A lower bound worked in full for H₂BPH⁻, (4e, 4o)

The model geometry is planar Cs, with these bond lengths in Å: B–P 1.82; B–H1 1.23; B–H2 1.22; P–H3 1.44. Angles: H1–B–P 119°, H2–B–P 125°, H3–P–B 99°. Dihedral: H1–B–P–H3 180°. H is the Coulomb Hamiltonian of 4 electrons in the 4 natural orbitals of a ¹A′ CASSCF/cc-pVDZ solution, with 10 inner orbitals (9 a′, 1 a″) kept full.

Orbitals (Cs labels; main atomic weights):
1 (a′): σ(B–P); P 3p 62%, B 2p 23%
2 (a″): π(B–P); P 3p 70%, B 2p 29%
3 (a″): π*(B–P); B 2p 64%, P 3p 28%
4 (a′): σ*(B–P); P 3p 35%, B 2p 23%, B 2s 22%, non-valence 10%

With E_pq = Σ_σ a†_pσ a_qσ, and leaving out the constant energy of the nuclei and inner orbitals, H = Σ h_pq E_pq + ½ Σ (pq|rs)(E_pq E_rs − δ_qr E_ps). The integrals below, rounded to whole millihartrees (mEh), define this finite model, whose lower bounds say nothing about the continuum. Those not related to them by permutation symmetry are zero.
h₁₁ = −1355, h₂₂ = −1104, h₃₃ = −874, h₄₄ = −773, h₁₄ = 53, h₂₃ = −26
(11|11) = 458, (22|22) = 349, (33|33) = 370, (44|44) = 452, (11|22) = 355, (11|33) = 364, (11|44) = 440, (22|33) = 334, (22|44) = 355, (33|44) = 374
(12|12) = 27, (13|13) = 30, (14|14) = 100, (23|23) = 85, (24|24) = 23, (34|34) = 26
(11|14) = −42, (11|23) = −7, (12|13) = −13, (12|24) = 3, (12|34) = 20, (13|24) = 4, (13|34) = −19, (14|22) = −4, (14|23) = 68, (14|33) = −41, (14|44) = −47, (22|23) = 20, (23|33) = −20, (23|44) = −7, (24|34) = 2

Enclose its lowest singlet energy E by a trial state and a certificate short enough to check.

Energy bounds are rounded outwards (lower ones down, upper ones up), and floors on eigenvalues and the certificate's constant are rounded down. Gaps come from the printed energies.

The determinant Φ with occupations |2200⟩ has E₀ = 2h₁₁ + 2h₂₂ + (11|11) + (22|22) + 4(11|22) − 2(12|12) = −2745. These orthogonal functions have its spin:
E₃₂E₄₁Φ, with squared norm 4 and coupling to Φ −2(13|24) + 4(14|23) = 264
E₃₂²Φ/2, with coupling to Φ (23|23) = 85, lies −2h₂₂ + 2h₃₃ − (22|22) + (33|33) − 4(11|22) + 4(11|33) + 2(12|12) − 2(13|13) = 511 above it
E₄₁²Φ/2, with coupling to Φ (14|14) = 100
E₃₁²Φ/2, with coupling to Φ (13|13) = 30
E₃₁²E₄₂²Φ/4, with coupling to Φ 0
On Φ and these, H − E₀ has the lower triangle [0; 264, 3972; 85, 232, 511; 100, 232, 0, 1166; 30, −48, 27, 26, 674; 0, 264, 100, 85, 23, 1717]. The coefficients 1, −0.05, −0.13, −0.07, −0.04, 0.02 give E ≤ −2745 − 35.3039/1.0338 ≤ −2779.14. Full CI, which is numerically exact, gives E ≤ −2780.225, so the correlation energy E₀ − E is 35.225 mEh.

On 4 electrons, H is a sum over pairs of K = (h + h′)/3 + v, where h and h′ act on the pair's two electrons and v is their repulsion. A singlet has on average 3 singlet and 3 triplet pairs. Each costs at least K's lowest eigenvalue for its spin (the D condition). The normalized pair 11 has 2×(−1355)/3 + 458 = −445.3, and 12 has (−1355 − 1104)/3 + 355 ± 27. Here are K's blocks, as rounded lower triangles, each with a floor on its eigenvalues that was proved by exact elimination.
Singlet 11, 14, 22, 23, 33, 44: [−445.3; −34.4, −169.3; 27.0, 4.2, −387.0; −18.4, 24.0, 16.0, −240.3; 30.0, −26.9, 85.0, −40.5, −212.7; 100.0, −41.5, 23.0, 2.8, 26.0, −63.3] ≥ −478.7
Singlet 12, 13, 24, 34: [−437.7; −28.7, −349.0; 16.7, 88.0, −247.7; 72.0, −42.3, −13.7, −149.0] ≥ −465.4
Triplet 12, 13, 24, 34: [−491.7; −2.7, −409.0; −10.7, −48.0, −293.7; −64.0, 4.3, −17.7, −201.0] ≥ −506.4
Triplet 14, 23: [−369.3; 16.0, −410.3] ≥ −415.9
So E ≥ −3×478.7 − 3×506.4 = −2955.3, a gap of 497% of the correlation energy.

Holes give the Q condition. The full shell has the Fock elements F₁₁ = −1355 + 458 + 2×355 − 27 + 2×364 − 30 + 2×440 − 100 = 1264, F₂₂ = −1104 + 349 + 2×355 − 27 + 2×334 − 85 + 2×355 − 23 = 1198, F₃₃ = −874 + 370 + 2×364 − 30 + 2×334 − 85 + 2×374 − 26 = 1499, F₄₄ = −773 + 452 + 2×440 − 100 + 2×355 − 23 + 2×374 − 26 = 1868, F₁₄ = −110 and F₂₃ = −43, and the energy tr(h + F) = 1723. Its 4 holes have −F for h and the same repulsion, and form 3 singlet and 3 triplet pairs.
Singlet 11, 14, 22, 23, 33, 44: [−384.7; −7.5, −504.0; 27.0, 4.2, −449.7; −18.4, 24.0, 48.6, −480.0; 30.0, −26.9, 85.0, −8.0, −629.3; 100.0, −14.6, 23.0, 2.8, 26.0, −793.3] ≥ −819.1
Singlet 12, 13, 24, 34: [−438.7; −5.7, −527.0; 35.7, 88.0, −644.0; 72.0, −23.3, 9.3, −722.3] ≥ −743.3
Triplet 12, 13, 24, 34: [−492.7; 20.3, −587.0; −29.7, −48.0, −690.0; −64.0, −14.7, 5.3, −774.3] ≥ −788.9
Triplet 14, 23: [−704.0; 16.0, −650.0] ≥ −708.4
So E ≥ 1723 − 3×819.1 − 3×788.9 = −3101.0, a gap of 911%.

Subtracting squares first does better. Let γ_pq = ⟨E_pq⟩ and Γ_pq,rs = Σ_στ ⟨a†_pσ a†_qτ a_sτ a_rσ⟩ = Γ_qp,sr = Γ_rs,pq in a real state, so that ⟨H⟩ = Σ h_pq γ_pq + ½ Σ (pr|qs) Γ_pq,rs. ‖B‖² is ⟨B†B⟩ summed over any spin components, P†_pq = a†_p↑a†_q↓ + a†_q↑a†_p↓ (one term if p = q), and σ_pq = a†_p σ a_q with Pauli's matrices.
s₁ = ‖E₁₄ + 0.6E₂₃ + 0.21E₃₂ + 0.15E₄₁‖² = 0.0225γ₁₁ + 0.0441γ₂₂ + 0.36γ₃₃ + γ₄₄ + 1.0225Γ₁₄,₄₁ + 0.4041Γ₂₃,₃₂ + 0.3Γ₁₁,₄₄ + 0.6Γ₁₂,₄₃ + 1.263Γ₁₃,₄₂ + 0.252Γ₂₂,₃₃
s₂ = ‖σ₁₁ + 0.79σ₄₄‖² = 3γ₁₁ + 1.8723γ₄₄ − 3Γ₁₁,₁₁ − 1.58Γ₁₄,₁₄ − 3.16Γ₁₄,₄₁ − 1.8723Γ₄₄,₄₄
s₃ = ‖P†₁₁ + 0.3P†₂₂ + 0.1P†₃₃ + 0.09P†₄₄‖² = 1.1081 − γ₁₁ − 0.09γ₂₂ − 0.01γ₃₃ − 0.0081γ₄₄ + 0.5Γ₁₁,₁₁ + 0.045Γ₂₂,₂₂ + 0.005Γ₃₃,₃₃ + 0.00405Γ₄₄,₄₄ + 0.3Γ₁₁,₂₂ + 0.1Γ₁₁,₃₃ + 0.09Γ₁₁,₄₄ + 0.03Γ₂₂,₃₃ + 0.027Γ₂₂,₄₄ + 0.009Γ₃₃,₄₄
s₄ = ‖P†₂₂ − 0.31P†₁₁ + 0.13P†₃₃ + 0.01P†₄₄‖² = 1.1131 − 0.0961γ₁₁ − γ₂₂ − 0.0169γ₃₃ − 0.0001γ₄₄ + 0.04805Γ₁₁,₁₁ + 0.5Γ₂₂,₂₂ + 0.00845Γ₃₃,₃₃ + 0.00005Γ₄₄,₄₄ − 0.31Γ₁₁,₂₂ − 0.0403Γ₁₁,₃₃ − 0.0031Γ₁₁,₄₄ + 0.13Γ₂₂,₃₃ + 0.01Γ₂₂,₄₄ + 0.0013Γ₃₃,₄₄
s₅ = ‖P†₁₂ + 0.64P†₂₄ − 0.64P†₁₃ + 0.09P†₃₄‖² = 3.6546 − 1.4096γ₁₁ − 1.4096γ₂₂ − 0.4177γ₃₃ − 0.4177γ₄₄ − 1.1648γ₁₄ + 1.1648γ₂₃ + Γ₁₂,₁₂ + Γ₁₂,₂₁ + 0.4096Γ₁₃,₁₃ + 0.4096Γ₁₃,₃₁ + 0.4096Γ₂₄,₂₄ + 0.4096Γ₂₄,₄₂ + 0.0081Γ₃₄,₃₄ + 0.0081Γ₃₄,₄₃ − 1.28Γ₁₂,₁₃ + 1.28Γ₁₂,₂₄ − 1.28Γ₁₂,₃₁ + 0.18Γ₁₂,₃₄ + 1.28Γ₁₂,₄₂ + 0.18Γ₁₂,₄₃ − 0.8192Γ₁₃,₂₄ − 0.1152Γ₁₃,₃₄ − 0.8192Γ₁₃,₄₂ − 0.1152Γ₁₃,₄₃ + 0.1152Γ₂₄,₃₄ + 0.1152Γ₂₄,₄₃
s₆ = ‖E₁₃ + 0.75E₂₄ − 0.24E₂₁‖² = 0.0576γ₁₁ + γ₃₃ + 0.5625γ₄₄ − 0.36γ₁₄ + 0.0576Γ₁₂,₂₁ + Γ₁₃,₃₁ + 0.5625Γ₂₄,₄₂ − 0.48Γ₁₁,₂₃ − 0.36Γ₁₂,₂₄ + 1.5Γ₁₄,₃₂
s₇ = ‖E₁₄ − 0.69E₂₃ + 0.17E₂₂ − 0.17E₁₁‖² = 0.0289γ₁₁ + 0.0289γ₂₂ + 0.4761γ₃₃ + γ₄₄ − 0.34γ₁₄ − 0.2346γ₂₃ + 0.0289Γ₁₁,₁₁ − 0.0578Γ₁₂,₁₂ + Γ₁₄,₄₁ + 0.0289Γ₂₂,₂₂ + 0.4761Γ₂₃,₃₂ − 0.34Γ₁₁,₁₄ + 0.2346Γ₁₂,₁₃ + 0.34Γ₁₂,₄₂ − 1.38Γ₁₃,₄₂ − 0.2346Γ₂₂,₂₃
s₈ = ‖P†₂₃ + 0.86P†₂₂ + 0.49P†₁₄‖² = 3.2198 − 0.2401γ₁₁ − 1.7396γ₂₂ − γ₃₃ − 0.2401γ₄₄ − 1.72γ₂₃ + 0.2401Γ₁₄,₁₄ + 0.2401Γ₁₄,₄₁ + 0.3698Γ₂₂,₂₂ + Γ₂₃,₂₃ + Γ₂₃,₃₂ + 0.8428Γ₁₄,₂₂ + 0.98Γ₁₄,₂₃ + 0.98Γ₁₄,₃₂ + 1.72Γ₂₂,₂₃
s₉ = ‖E₁₂ − 0.76E₃₄ + 0.64E₄₃ − 0.58E₂₁‖² = 0.3364γ₁₁ + γ₂₂ + 0.4096γ₃₃ + 0.5776γ₄₄ + 1.3364Γ₁₂,₂₁ + 0.9872Γ₃₄,₄₃ − 1.16Γ₁₁,₂₂ + 2.1616Γ₁₃,₂₄ − 2.2624Γ₁₄,₂₃ − 0.9728Γ₃₃,₄₄
s₁₀ = ‖P†₂₂ + 0.37P†₂₃ + 0.11P†₃₃‖² = 1.2859 − 1.1369γ₂₂ − 0.149γ₃₃ − 0.8214γ₂₃ + 0.5Γ₂₂,₂₂ + 0.1369Γ₂₃,₂₃ + 0.1369Γ₂₃,₃₂ + 0.00605Γ₃₃,₃₃ + 0.74Γ₂₂,₂₃ + 0.11Γ₂₂,₃₃ + 0.0814Γ₂₃,₃₃

In ⟨H⟩ − 210s₁ − 23.6s₂ − 221s₃ − 17s₄ − 18s₅ − 51.1s₆ − 70s₇ − 14.9s₈ − 31s₉ − 55.2s₁₀, these coefficients change:
constant: −1.1081×221 − 1.1131×17 − 3.6546×18 − 3.2198×14.9 − 1.2859×55.2 ≥ −448.56
γ₁₁: −1355 − 0.0225×210 − 3×23.6 + 221 + 0.0961×17 + 1.4096×18 − 0.0576×51.1 − 0.0289×70 + 0.2401×14.9 − 0.3364×31 ≈ −1194.34
γ₂₂: −1104 − 0.0441×210 + 0.09×221 + 17 + 1.4096×18 − 0.0289×70 + 1.7396×14.9 − 31 + 1.1369×55.2 ≈ −995.34
γ₃₃: −874 − 0.36×210 + 0.01×221 + 0.0169×17 + 0.4177×18 − 51.1 − 0.4761×70 + 14.9 − 0.4096×31 + 0.149×55.2 ≈ −1013.58
γ₄₄: −773 − 210 − 1.8723×23.6 + 0.0081×221 + 0.0001×17 + 0.4177×18 − 0.5625×51.1 − 70 + 0.2401×14.9 − 0.5776×31 ≈ −1130.95
γ₁₄: 106 + 1.1648×18 + 0.36×51.1 + 0.34×70 ≈ 169.16
γ₂₃: −52 − 1.1648×18 + 0.2346×70 + 1.72×14.9 + 0.8214×55.2 ≈ 14.42
Γ₁₁,₁₁: 229 + 3×23.6 − 0.5×221 − 0.04805×17 − 0.0289×70 ≈ 186.46
Γ₁₂,₁₂: 355 − 18 + 0.0578×70 ≈ 341.05
Γ₁₂,₂₁: 27 − 18 − 0.0576×51.1 − 1.3364×31 ≈ −35.37
Γ₁₃,₁₃: 364 − 0.4096×18 ≈ 356.63
Γ₁₃,₃₁: 30 − 0.4096×18 − 51.1 ≈ −28.47
Γ₁₄,₁₄: 440 + 1.58×23.6 − 0.2401×14.9 ≈ 473.71
Γ₁₄,₄₁: 100 − 1.0225×210 + 3.16×23.6 − 70 − 0.2401×14.9 ≈ −113.73
Γ₂₂,₂₂: 174.5 − 0.045×221 − 0.5×17 − 0.0289×70 − 0.3698×14.9 − 0.5×55.2 ≈ 120.92
Γ₂₃,₂₃: 334 − 14.9 − 0.1369×55.2 ≈ 311.54
Γ₂₃,₃₂: 85 − 0.4041×210 − 0.4761×70 − 14.9 − 0.1369×55.2 ≈ −55.64
Γ₂₄,₂₄: 355 − 0.4096×18 ≈ 347.63
Γ₂₄,₄₂: 23 − 0.4096×18 − 0.5625×51.1 ≈ −13.12
Γ₃₃,₃₃: 185 − 0.005×221 − 0.00845×17 − 0.00605×55.2 ≈ 183.42
Γ₃₄,₃₄: 374 − 0.0081×18 ≈ 373.85
Γ₃₄,₄₃: 26 − 0.0081×18 − 0.9872×31 ≈ −4.75
Γ₄₄,₄₄: 226 + 1.8723×23.6 − 0.00405×221 − 0.00005×17 ≈ 269.29
Γ₁₁,₁₄: −84 + 0.34×70 = −60.2
Γ₁₁,₂₂: 27 − 0.3×221 + 0.31×17 + 1.16×31 = 1.93
Γ₁₁,₂₃: −26 + 0.48×51.1 ≈ −1.47
Γ₁₁,₃₃: 30 − 0.1×221 + 0.0403×17 ≈ 8.59
Γ₁₁,₄₄: 100 − 0.3×210 − 0.09×221 + 0.0031×17 ≈ 17.16
Γ₁₂,₁₃: −14 + 1.28×18 − 0.2346×70 ≈ −7.38
Γ₁₂,₂₄: 6 − 1.28×18 + 0.36×51.1 ≈ 1.36
Γ₁₂,₃₁: −26 + 1.28×18 = −2.96
Γ₁₂,₃₄: 8 − 0.18×18 = 4.76
Γ₁₂,₄₂: −8 − 1.28×18 − 0.34×70 = −54.84
Γ₁₂,₄₃: 136 − 0.6×210 − 0.18×18 = 6.76
Γ₁₃,₂₄: 40 + 0.8192×18 − 2.1616×31 ≈ −12.26
Γ₁₃,₃₄: −38 + 0.1152×18 ≈ −35.93
Γ₁₃,₄₂: 136 − 1.263×210 + 0.8192×18 + 1.38×70 ≈ −17.88
Γ₁₃,₄₃: −82 + 0.1152×18 ≈ −79.93
Γ₁₄,₂₂: 6 − 0.8428×14.9 ≈ −6.56
Γ₁₄,₂₃: 40 − 0.98×14.9 + 2.2624×31 ≈ 95.53
Γ₁₄,₃₂: 8 − 1.5×51.1 − 0.98×14.9 ≈ −83.25
Γ₂₂,₂₃: 40 + 0.2346×70 − 1.72×14.9 − 0.74×55.2 ≈ −10.05
Γ₂₂,₃₃: 85 − 0.252×210 − 0.03×221 − 0.13×17 − 0.11×55.2 ≈ 17.17
Γ₂₂,₄₄: 23 − 0.027×221 − 0.01×17 ≈ 16.86
Γ₂₃,₃₃: −40 − 0.0814×55.2 ≈ −44.49
Γ₂₄,₃₄: −14 − 0.1152×18 ≈ −16.07
Γ₂₄,₄₃: 4 − 0.1152×18 ≈ 1.93
Γ₃₃,₄₄: 26 − 0.009×221 − 0.0013×17 + 0.9728×31 ≈ 54.15
Sharing each, unrounded, among its equal moments gives new integrals, and a new K.
Singlet 11, 14, 22, 23, 33, 44: [−423.30; −2.70, −415.11; 1.93, −4.64, −421.72; −1.04, 6.14, −3.71, −413.74; 8.59, −26.87, 17.17, −28.06, −308.89; 17.16, −26.60, 16.86, 2.83, 54.15, −215.38] ≥ −424.93
Singlet 12, 13, 24, 34: [−424.22; −2.77, −407.82; 1.45, −15.07, −374.25; 5.76, −29.73, −4.67, −345.74] ≥ −424.71
Triplet 12, 13, 24, 34: [−353.48; 0.19, −350.87; −0.10, 2.81, −348.02; −1.00, −6.19, −6.60, −336.24] ≥ −353.63
Triplet 14, 23: [−187.66; 89.39, −302.45] ≥ −351.29
So E ≥ −448.56 − 3×424.93 − 3×353.63 = −2784.24, a gap of 11%, and with the short trial state −2784.24 ≤ E ≤ −2779.14.

What each square buys, with the weights optimized afresh each time:
square | E ≥ with those up to it | E ≥ with all but it
s₁ | −2915.9 | −2869.0
s₂ | −2881.1 | −2867.5
s₃ | −2840.7 | −2841.6
s₄ | −2820.5 | −2787.5
s₅ | −2810.7 | −2801.1
s₆ | −2802.2 | −2799.1
s₇ | −2801.4 | −2801.3
s₈ | −2798.3 | −2788.4
s₉ | −2793.0 | −2797.2
s₁₀ | −2783.7 | −2793.0

A semidefinite program over all squares of aa, a†a† and a†a (DQG) certifies −2781.303 (a gap of 3.1%, in 0.03 s). Adding T1 and T2′, the sums of two squares of cubic operators whose three-electron terms cancel, gives −2780.234 (a gap of 0.026%, in 0.08 s).